BeB⁸⁺ at a bond length of 0.6: finding a lower bound with a short, complete proof

An electron moves around two fixed nuclei on the z axis: A, of charge 5, at z = −0.3, and B, of charge 4, at z = 0.3. The boron nucleus is A, not B. The electron's distances are a from A and b from B. E is the ground-state energy. In atomic units, without the constant Coulomb energy between A and B,
  H = −∇²/2 + V, with V = −5/a − 4/b.
A large variational calculation gives a computed E, which guides the searches but is not used in the proofs. The task is to prove a lower bound without a basis set, and to find an upper bound.

The configurations are |a − b| ≤ 0.6 ≤ a + b. Let c = (a² + b² − 0.36)/(2ab), the cosine of the angle between the directions to A and B. The lowest state is unique and has no nodes, so it is a function of a and b. With Δ = ∇²,
  |∇a|² = 1, |∇b|² = 1, ∇a·∇b = c, Δa = 2/a, Δb = 2/b.

The local energy of φ = exp(−S) is
  W = Hφ/φ = V + ΔS/2 − |∇S|²/2.
For any state ψ of this form, integration by parts gives ⟨ψ|H − W|ψ⟩ = ∫|∇ψ − ψ∇φ/φ|²/2 ≥ 0, so E ≥ inf W (Barta's inequality). Here S must be finite inside the region. It may have cusps, but no kink across a surface, which would add a delta function to W. To be checked by hand, the proof must be short, so allow at most 30 terms in the numerator of W minus a constant, as one fraction in a and b. Limits are for ε → 0⁺. Proved bounds are rounded outwards, the window comes from the printed bounds, and its percentage is rounded up.

A beam search adds simple terms to S one at a time, within that limit, with constants sized from the variational calculation. At each step it keeps up to three forms of S, judged by their gap to the computed E and the length of the numerator, and in all it tries about 80. The steps below retrace the start of the winning form, and show in hindsight that all but the last fall short of the final bound. Each new term is compared with others that are picked afterwards, from those that do clearly worse, or from the best few of those that are too long for the search.

Start with S = αa + βb, for which
  W = (α − 5)/a + (β − 4)/b − α²/2 − β²/2 − αβc.
A search over simple configurations finds a few that bound inf W from above.
  At a = ε, b = 0.6 + ε (at A), εW tends to C₁ = α − 5, which must not be negative.
  At a = 0.6 + ε, b = ε (at B), εW tends to C₂ = β − 4, which must not be negative.
  At a = 0.2, b = 0.8 (on the axis, on the side of A), W is W₁ = −α²/2 − αβ − β²/2 + 5α + 5β/4 − 30.
So inf W ≤ W₁ + 3C₁ + 27C₂/4 = −α²/2 − αβ − β²/2 + 8α + 8β − 72 = −40 − (α + β − 8)²/2. Whatever the coefficients, that is at most −40.

Some candidates for a term γf, with all the coefficients optimized (computed):
  f | terms in the numerator | best γ | inf W
  (a − b)² | 15 | −1.5 | −21.3
  ln(0.3 + ab) | 20 | 1.9 | −24.7
  (a − b)²/(0.3 + (a − b)²) | 66 | −1.3 | −26.2
  ln(a² + b²) | 23 | no gain (meaning under about 1% of what is left to gain)
Another candidate within the limit, ln(2.6 − a + b), does better at this step. But the winning form has f = (a − b)², for which Δf = 12 − 4a/b − 4b/a − 4c, so that S = αa + βb + γ(a − b)².
The winning form has one more term, ln(1.6 + a − b), which raises inf W to about −20.47 (computed). But no short proof is found beyond this step, so stop here.
This step's optimum has α ≈ 3.62, β ≈ 2.28 and γ ≈ −1.48. To leave room to round the coefficients, aim for E ≥ −21.5.

Round the coefficients to fractions one at a time, optimizing the rest again. Repeat with larger denominators, and keep the shortest proof found. With S = 11a/3 + 7b/3 − 3(a − b)²/2,
  ∂S/∂a = 11/3 − 3(a − b)
  ∂S/∂b = 7/3 + 3(a − b)
  ΔS = 22/(3a) + 14/(3b) − 18 + 6a/b + 6b/a + 6c
Multiply W + 21.5 by D = 450ab, which is positive, one part at a time:
  D(V + 21.5) = −1800a − 2250b + 9675ab
  DΔS/2 = −243 + 1050a + 1650b + 2025a² − 4050ab + 2025b²
  D|∇S|²/2 = 25ab(11 − 9a + 9b)² + (11 − 9a + 9b)(7 + 9a − 9b)(−9 + 25a² + 25b²) + 25ab(7 + 9a − 9b)²
    = −693 − 324a + 324b + 2654a² + 2792ab + 2654b² + 900a³ − 2700a²b + 2700ab² − 900b³ − 2025a⁴ + 8100a³b − 12150a²b² + 8100ab³ − 2025b⁴
  N = D(W + 21.5) = 450 − 426a − 924b − 629a² + 2833ab − 629b² − 900a³ + 2700a²b − 2700ab² + 900b³ + 2025a⁴ − 8100a³b + 12150a²b² − 8100ab³ + 2025b⁴
Put a = 3/5 − 3v/5 + w and b = 3v/5 + w, with 0 ≤ v ≤ 1 and w ≥ 0. Then
  25N = 900 + 6021v − 10125w + 62325v² + 39375w² − 171072v³ + 104976v⁴
    Its terms come closest to cancelling near v = 0.86, w = 0.13, so try simple squares, including some that are small there, and choose among them by linear programming:
    = (29 + 1071v + 12846v²)(6 − 7v)²/6 + 726(1 − 7w)² + v + 39w + 37v²/6 + 3801w² + 51v³/2 + 67v⁴
In the final forms, every term is a product of squares and of factors that are nonnegative in the allowed ranges, so W ≥ −21.5 everywhere, and E ≥ −21.5.

For an upper bound, try ψ = P exp(−S), with S = α(a + b) and P a polynomial. With the parameters optimized (computed), a constant polynomial gives −18.64.
For one more term in it, 13 candidates are tried. The best, and a few of those that do clearly worse, would give:
  (a − b)³: −18.82
  b: −19.00
  (a + b)²: −18.64
  b³: −19.69
Keep b³.
The other 12 are tried for the next term, and are listed in the same way:
  a³: −19.87
  ab: −19.69
  (a − b)²: −19.77
Keep a³.

Take S = 9(a + b)/2 and P = 1 + 11b³ + 3a³. By the variational principle E ≤ ⟨WP² + |∇P|²/2⟩/⟨P²⟩, where ⟨X⟩ is the mean of X with weight exp(−2S). Here
  W = V + ΔS/2 − |∇S|²/2 = −1/(2a) + 1/(2b) − 81(1 + c)/4
  P² = 1 + 6a³ + 22b³ + 9a⁶ + 66a³b³ + 121b⁶
  |∇P|²/2 = 81a⁴/2 + 1089b⁴/2 + 297a²b²c
Put a = 0.3(λ + μ) and b = 0.3(λ − μ). The volume element is proportional to λ² − μ², with μ from −1 to 1 and λ from 1 to ∞. Every integrand is then a polynomial times exp(−kλ), and the integrals Aₙ of λⁿ exp(−kλ) obey Aₙ = A₀ + nAₙ₋₁/k.
With the exact means, ⟨P²⟩ ≈ 6.3126 and ⟨WP² + |∇P|²/2⟩ ≈ −125.36, which proves E ≤ −19.85.

Together, −21.5 ≤ E ≤ −19.85, a window of 1.65. The continuum starts at 0, so the state is bound, and the window is at most 8.4% of its binding energy.